Delsarte–Yudin bounds for 79 particles on the sphere S⁴ with the Gaussian core exp(−6r²)

N = 79 classical particles lie on the unit sphere in ℝ⁵, and r is the chord between two. The energy E sums exp(−6r²) over all 3081 pairs, and E₀ is its minimum.

Bounds are rounded outwards (lower ones down, upper ones up). Gaps come from the printed bounds.

With t = x·y = 1 − r²/2, a pair has f(t) = exp(12t − 12). The zonal polynomials of S⁴ are P₁ = t, P₂ = (5t² − 1)/4, P₃ = (7t³ − 3t)/4, P₄ = (21t⁴ − 14t² + 1)/8, P₅ = (33t⁵ − 30t³ + 5t)/8, P₆ = (429t⁶ − 495t⁴ + 135t² − 5)/64, … By the addition theorem, each structure factor S_k = 1 + (2/79) Σ_pairs P_k(t) is a sum of squares. For h = Σ c_k P_k,
E = 3120.5 c₀ − 39.5 h(1) + Σ_pairs (f − h) + 39.5 Σ_(k≥1) c_k S_k,
so E₀ ≥ 3120.5 c₀ − 39.5 h(1) if h ≤ f and c₁, c₂, … ≥ 0.

Where should h touch f? The uniform moments are ⟨t^j⟩ = 0, 1/5, 0, 3/35, 0, 1/21, 0, 1/33, … If S₁ to S_m vanished, a particle's 78 partners would have Σ t^j = 79⟨t^j⟩ − 1 = −1, 74/5, −1, 202/35, −1, 58/21, −1, 46/33, … up to j = m. Rule m, the Gauss or Radau quadrature for these sums, puts w partners at each root t of a polynomial. As f's derivatives are nonnegative, its Hermite interpolant there is an h ≤ f. Each has c_k ≥ 0, and proves E₀ ≥ 39.5 Σ w f. The last column is the rule's own 1 + Σ w P_(m+1)(t), which no real configuration can make negative. All entries are calculated from the unrounded t and w.
m | polynomial | t (w) | f(t) | lower bound | S_(m+1)
1 | 78t + 1 | −0.013 (78) | 5.268×10⁻⁶ | 0.01 | −18
2 | (t + 1)(385t − 69) | −1 (12.7), 0.179 (65.3) | 3.775×10⁻¹¹, 5.278×10⁻⁵ | 0.13 | −20
3 | 365t² + 20t − 69 | −0.463 (37.7), 0.408 (40.3) | 2.373×10⁻⁸, 0.0008243 | 1.31 | −7.7
4 | (t + 1)(483t² − 98t − 69) | −1 (3.64), −0.290 (43.44), 0.493 (30.92) | 3.775×10⁻¹¹, 1.895×10⁻⁷, 0.002273 | 2.77 | −7.6
5 | 413t³ + 70t² − 157t − 10 | −0.678 (16.3), −0.063 (39.73), 0.571 (21.96) | 1.805×10⁻⁹, 2.899×10⁻⁶, 0.005797 | 5.03 | −2.8
6 | (t + 1)(1029t³ − 63t² − 343t + 9) | −1 (1.24), −0.561 (21.51), 0.026 (36.19), 0.596 (19.06) | 3.775×10⁻¹¹, 7.335×10⁻⁹, 8.411×10⁻⁶, 0.007838 | 5.913 | −1.2
7 | 609t⁴ + 420t³ − 266t² − 140t + 9 | −0.864 (3.84), −0.486 (21.97), 0.058 (33.9), 0.602 (18.29) | 1.921×10⁻¹⁰, 1.806×10⁻⁸, 1.239×10⁻⁵, 0.008442 | 6.114 | 3.5
At m = 8, the rule has a root outside (−1, 1). Rule 7 has S₉ = 4.0, S₁₀ = −1.9, S₁₁ = −0.52, S₁₂ = 1.9, S₁₃ = 0.93.

For an explicit h of degree 5, round the nodes to −0.7, −0.7, −0.1, −0.1, 0.6, 0.6 (doubled where h is tangent). Calculated unrounded and shown to 5 decimals (or to one digit where that would give 0), f's divided differences are
order 0: 1×10⁻⁹, 1×10⁻⁹, 2×10⁻⁶, 2×10⁻⁶, 0.00823, 0.00823
order 1: 2×10⁻⁸, 3×10⁻⁶, 0.00002, 0.01175, 0.09876
order 2: 0.00001, 0.00003, 0.01676, 0.12429
order 3: 0.00004, 0.01287, 0.15361
order 4: 0.00986, 0.10827
order 5: 0.07569
h = 1×10⁻⁹ + (2×10⁻⁸)(t + 0.7) + 0.00001(t + 0.7)² + 0.00004(t + 0.7)²(t + 0.1) + 0.00986(t + 0.7)²(t + 0.1)² + 0.07569(t + 0.7)²(t + 0.1)²(t − 0.6)
= −0.00017 − 0.00358t − 0.01918t² + 0.0022t³ + 0.08556t⁴ + 0.07569t⁵
= 0.00333 + 0.01539 P₁ + 0.03029 P₂ + 0.04058 P₃ + 0.03259 P₄ + 0.01835 P₅.
Here f − h = (t + 0.7)²(t + 0.1)²(t − 0.6)² f⁽⁶⁾(ξ)/720 ≥ 0, h(1) = 0.14053 and E₀ ≥ 4.8.

Rule 7 violates S₁₀ ≥ 0. Linear programs go further, with h ≤ f proved in interval arithmetic.
degree | k > 7 held at S_k ≈ 0 | nearest shells t (w) with w ≥ 0.01, uncertified | lower bound | next S_k ≤ −0.002 (k ≤ 24) | seconds
10 | 10 | −0.448 (20.25), 0.066 (33.11), 0.603 (18.17) | 6.137 | S₁₁ = −2.2 | 0.05
11 | 10, 11 | −0.264 (13.22), 0.09 (29.37), 0.605 (17.91) | 6.182 | S₁₂ = −0.38 | 0.04
12 | 10, 11, 12 | −0.227 (13.15), 0.096 (28.24), 0.605 (17.86) | 6.189 | S₁₅ = −0.031 | 0.05
15 | 10, 11, 12, 15 | −0.227 (13.15), 0.096 (28.23), 0.605 (17.86) | 6.189 | S₁₉ = −0.29 | 0.06
24 | 10, 11, 12, 19 | −0.225 (13.13), 0.097 (28.19), 0.605 (17.86) | 6.189 | – | 0.09

The best of 1000 numerical descents has, numerically, 15 kinds of site, with t from −1 to 0.699. Its verified energy gives 6.189 ≤ E₀ ≤ 6.572. Relative to the upper bound, the gap is 100% at degree 1, 98% at 2, 80% at 3, 58% at 4, 23% at 5, 10% at 6, 7.0% at 7, 6.6% at 10, 5.9% at 11, 5.8% at 12, 5.8% at 15 and 5.8% at 24.

Of the remaining gap of 0.383, Σ (f − h) supplies 56.2% (all shares are uncertified, and from unrounded values). Here the trial's pairs are assigned to the relaxed optimum's nearest shell in t:
r | partners, relaxed | partners, trial | share of gap
0.889 | 17.9 | 18.05 | 45.8%
1.344 | 28.2 | 31.59 | 9.8%
1.565 | 13.1 | 9.62 | 0.1%
1.776 | 16.7 | 17.44 | 0.5%
1.944 | 1.52 | 0.48 | under 0.1%
1.992 | 0.57 | 0.81 | under 0.1%
The S_k supply 43.8%, with 6.3% from those that the next table leaves out. Forbidding P_k at degree 24 adds the last column to the relative gap. A 0 means zero within the solvers' tolerance.
k | c_k | relaxed S_k | trial S_k | share of gap | loss
1 | 0.0204 | 0 | 4.1×10⁻⁵ | under 0.1% | 94%
2 | 0.0408 | 0 | 6.8×10⁻⁵ | under 0.1% | 93%
5 | 0.0394 | 0 | 0.0050 | 2.1% | 46%
6 | 0.0203 | 0 | 0.015 | 3.1% | 14%
7 | 0.00588 | 0 | 0.27 | 16.2% | 1.9%
8 | 0 | 4.2 | 4.5 | 0% | 0
9 | 0 | 2.0 | 0.43 | 0% | 0
10 | 0.00126 | 0 | 0.79 | 10.3% | 0.79%
12 | 0.000528 | 0 | 1.1 | 5.8% | 0.11%

No slack term can exceed the gap, so a ground state has every r ≥ 0.3 (by interval bounds on the last f − h; the trial's least is 0.776) and S₁ ≤ 0.383/(39.5c₁) ≤ 0.48, or |Σx| ≤ 6.2.